Bound states of a network with eight attractive vertices and four leads

The wires are AB, AH, BD, CD, CE, CF, GH, GJ, KL of length 1; AC, EG, FI, IK of length 2. Half-infinite leads start at B, G (two of them) and K. A continuous ψ has the energy ∫ψ′² + Σαψ(vertex)², with α = −3/2 at A, E and G; α = −1/2 at D, F, H, I and L; α = 0 at B, C, J and K. Count the levels λ = −κ² below the continuum, and bound them.

Bounds on λ and κ are rounded outwards (lower ones down, upper ones up), and for the supersolution κ coth κℓ is rounded down and κ/sinh κℓ up. Percentages and factors come from the printed bounds, and are rounded up.

For given vertex values, named after the vertices, the least energy is approached with ψ linear on the wires and nearly constant on the leads:

A² + 2B² + 7C²/2 + 3D²/2 + F² + G² + 3H²/2 + I²/2 + J² + 3K²/2 + L²/2 − 2AB − AC − 2AH − 2BD − 2CD − 2CE − 2CF − EG − FI − 2GH − 2GJ − IK − 2KL
= (J − G)² + (1/2)(L − 2K)² − (1/2)(K + I)² + (I − F/2)² + (3/4)(F − 4C/3)² + 2(B − A/2 − D/2)² + (D − A/2 − C)² + (1/4)(A − 4C − 4H)² − (17/6)(C + 6E/17 + 24H/17)² + (6/17)(E − 17G/12 + 4H)² − (17/24)(G − 24H/17)² − (37/34)H².

With four negative squares, there are exactly four negative levels.

Cutting every wire at its midpoint lowers all levels, and forcing ψ = 0 at a vertex's neighbours raises the lowest. Either way, each attractive vertex is left at the centre of a star, whose κ solves one equation.

vertex | cut star | pinned star
A | κ[2 tanh(κ/2) + tanh(κ)] = 3/2, κ ≤ 0.935 | unbound: Σ1/ℓ = 5/2 ≥ 3/2
D, H | κ[2 tanh(κ/2)] = 1/2, κ ≤ 0.723 | unbound: Σ1/ℓ = 2 ≥ 1/2
E | κ[tanh(κ/2) + tanh(κ)] = 3/2, κ ≤ 1.133 | unbound: Σ1/ℓ = 3/2 ≥ 3/2
F | κ[tanh(κ/2) + tanh(κ)] = 1/2, κ ≤ 0.602 | unbound: Σ1/ℓ = 3/2 ≥ 1/2
G | κ[2 + 2 tanh(κ/2) + tanh(κ)] = 3/2, κ ≤ 0.507 | unbound: Σ1/ℓ = 5/2 ≥ 3/2
I | κ[2 tanh(κ)] = 1/2, κ ≤ 0.522 | unbound: Σ1/ℓ = 1 ≥ 1/2
L | κ[tanh(κ/2)] = 1/2, κ ≤ 1.044 | unbound: Σ1/ℓ = 1 ≥ 1/2

So λ₁ ≥ −1.29. No pinned star binds, though the network does.

For given vertex values, the least energy plus κ²∫ψ² is a quadratic form. Its matrix Q has the diagonal α + κ×(leads) + Σκ coth κℓ and the off-diagonals −κ/sinh κℓ. At κ = 0.71, (κ coth κℓ, κ/sinh κℓ) is (1.162, 0.921) for ℓ = 1; (0.798, 0.365) for ℓ = 2. Rounded down and applied to (48, 25, 42, 34, 112, 30, 35, 42, 12, 28, 4, 6), Q gives

A: 1.622×48 − 0.921×(25 + 42) − 0.365×42 = 0.819
B: 3.034×25 − 0.921×(48 + 34) = 0.328
C: 4.284×42 − 0.365×48 − 0.921×(34 + 112 + 30) = 0.312
D: 1.824×34 − 0.921×(25 + 42) = 0.309
E: 0.460×112 − 0.921×42 − 0.365×35 = 0.063
F: 1.460×30 − 0.921×42 − 0.365×12 = 0.738
G: 3.042×35 − 0.365×112 − 0.921×(42 + 28) = 1.12
H: 1.824×42 − 0.921×(48 + 35) = 0.165
I: 1.096×12 − 0.365×(30 + 4) = 0.742
J: 1.162×28 − 0.921×35 = 0.301
K: 2.670×4 − 0.365×12 − 0.921×6 = 0.774
L: 0.662×6 − 0.921×4 = 0.288

Such a positive vector with no negative row (a supersolution) makes Q positive semidefinite, so λ₁ ≥ −0.5041. In general Q has one negative pivot for each level below −κ². Take the pivots from A to L.

At κ = 0.706 they are 1.62, 2.50, 4.18, 1.24, 0.214, 0.939, 2.22, 0.387, 0.861, 0.056, 2.25, 0.283, and at 0.705 the negative one is K's −0.46, so −0.4985 ≤ λ₁ ≤ −0.4970.
At κ = 0.417 they are 1.23, 1.76, 3.55, 0.695, −0.245, 1.45, 2.48, 0.512, 0.534, 0.608, 1.69, 0.00014, and at 0.416 the negative ones are E's −0.25 and L's −0.0015, so −0.17389 ≤ λ₂ ≤ −0.17305.
At κ = 0.306 they are 1.12, 1.50, 3.34, 0.447, −0.503, 1.20, 1.92, 0.028, 0.122, −2.43, 1.83, 0.0023, and at 0.305 the negative ones are E's −0.51, J's −6.4 and L's −0.014, so −0.09364 ≤ λ₃ ≤ −0.09302.
At κ = 0.105 they are 1.01, 1.13, 3.06, −0.041, 5.02, 1.02, 0.936, −1.63, 0.217, −0.183, 2.01, 0.0072, and at 0.104 the negative ones are D's −0.043, H's −1.6, J's −0.19 and L's −0.00011, so −0.01103 ≤ λ₄ ≤ −0.01081.

Against those upper bounds, κ² of the deepest cut stars overstates the binding energies by at most a factor of 2.6, a factor of 6.3, a factor of 9.4 and a factor of 49, and the supersolution, with κ set just above the numerical ground state's, overstates the first by at most 1.5%.

With R the inverse of the zero-energy form's matrix, changing one α by −1/Rᵥᵥ makes that form singular, and a level passes through zero.

vertex | α | Rᵥᵥ | the count becomes
A | −3/2 | −108/37 | 3 for α ≥ −125/108 ≈ −1.16
B | 0 | −117/74 | 3 for α ≥ 74/117 ≈ 0.632
C | 0 | −30/37 | 3 for α ≥ 37/30 ≈ 1.23
D | −1/2 | −44/37 | 3 for α ≥ 15/44 ≈ 0.341
E | −3/2 | −136/37 | 3 for α ≥ −167/136 ≈ −1.23
F | −1/2 | −4/37 | 3 for α ≥ 35/4
G | −3/2 | −120/37 | 3 for α ≥ −143/120 ≈ −1.19
H | −1/2 | −34/37 | 3 for α ≥ 10/17 ≈ 0.588
I | −1/2 | 36/37 | 5 for α < −55/36 ≈ −1.53
J | 0 | −83/37 | 3 for α ≥ 37/83 ≈ 0.446
K | 0 | −38/37 | 3 for α ≥ 37/38 ≈ 0.974
L | −1/2 | −78/37 | 3 for α ≥ −1/39 ≈ −0.0256